Temple and Schur bounds for Cr₃Ni as a square with coupled diagonals

Sites 1, 2, 4 are Cr³⁺ (s = 3/2); site 3 is Ni²⁺ (s = 1). H = Σ J Sᵢ·Sⱼ over 6 bonds (model values, cm⁻¹):
J = 16 on 1–3
J = 12 on 2–3, 2–4
J = 8 on 1–2, 1–4
J = −4 on 3–4
Bound E(S), the lowest energy of total spin S, and find the ground state's spin.

Bounds are rounded outwards (lower ones down, upper ones up), and the terms of Schur's sum are rounded up. Errors and differences come from the printed numbers.

With S(…) summing spins, H is H₀ = −4 S₃·S₄ + 12 S₂·S(3,4) + 8 S₁·S(2,3,4) plus V = 8 S₁·S₃. If S(3,4) and S(2,3,4) have spins a and b, H₀ has Kambe's levels ε = −8 a(a+1) + 2 b(b+1) + 4 S(S+1) − 26. Also 8 S₁·S₃ ≥ −8×1×(3/2 + 1) = −20.

By Weyl, a sector's nth level is at least its nth ε − 20; ρ is this bound for n = 2. Its first Kambe state has ⟨H⟩ = η ≥ E, where each bond of V adds J × projection factors × the dot product of the groups it joins. V's squared elements w to other states follow from 6j symbols, and only nonzero ones are listed. Temple gives E ≥ η − Σw/(ρ − η) if η < ρ. The Schur complement gives E ≥ L if L < ρ and Σ w/(ε − 20 − L) ≤ η − L.

S = 1/2, 6 multiplets: (a, b) = (5/2, 1) at ε = −89, (5/2, 2) at −81, (3/2, 1) at −49, (3/2, 2) at −41, …
  η = −89 + 8×(7/10)×(−5/2) = −103, and ρ = −101.
  To (5/2, 2) at −81: w = 8²×63/400 = 10.08
  To (3/2, 1) at −49: w = 8²×27/32 = 54
  To (3/2, 2) at −41: w = 8²×9/800 = 0.72
  Temple: E ≥ −103 − 64.8/2 ≥ −135.40, worse than Weyl's −109.
  Schur: L = −106.35 works, as 10.08/5.35 + 54/37.35 + 0.72/45.35 ≤ 1.885 + 1.446 + 0.016 = 3.347 ≤ 3.35.

S = 3/2, 9 multiplets: (a, b) = (5/2, 1) at ε = −77, (5/2, 2) at −69, (5/2, 3) at −57, (3/2, 0) at −41, …
  η = −77 + 8×(7/10)×(−1) = −82.6, and ρ = −89.
  To (5/2, 2) at −69: w = 8²×63/125 = 32.256
  To (3/2, 0) at −41: w = 8²×9/8 = 72
  To (3/2, 1) at −37: w = 8²×27/200 = 8.64
  To (3/2, 2) at −29: w = 8²×9/250 = 2.304
  Temple fails, as η ≥ ρ.
  Schur: L = −93.07 works, as 32.256/4.07 + 72/32.07 + 8.64/36.07 + 2.304/44.07 ≤ 7.926 + 2.246 + 0.24 + 0.053 = 10.465 ≤ 10.47.

Diagonalization certifies −104.8518 ≤ E(1/2) ≤ −104.8517. Errors from that upper end, relative to η − E ≈ −103 + 104.8517 = 1.8517, with Schur and Ritz keeping the lowest Kambe states exactly:
  Weyl: ≥ −109 (224%)
  Temple: ≥ −135.40 (1650%)
  1 state: ≥ −106.35 (81%), ≤ −103 (100%)
  2 states: ≥ −105.18 (18%), ≤ −104.02 (45%)
  3 states: ≥ −104.911 (3.2%), ≤ −104.69 (8.7%)
  5 states: ≥ −104.8535 (0.097%), ≤ −104.8475 (0.23%)
Second-order perturbation theory, −103 − 10.08/8 − 54/40 − 0.72/48 ≈ −105.63, is too low by 42% of η − E.

For other spins Weyl gives E(5/2) ≥ −77 from (5/2, 1), E(7/2) ≥ −41 from (5/2, 2), E(9/2) ≥ 7 from (5/2, 3), and no less for the rest. So S = 1/2 is lowest, by between −93.07 + 104.8517 = 11.7817 and −82.6 + 104.8518 = 22.2518 cm⁻¹.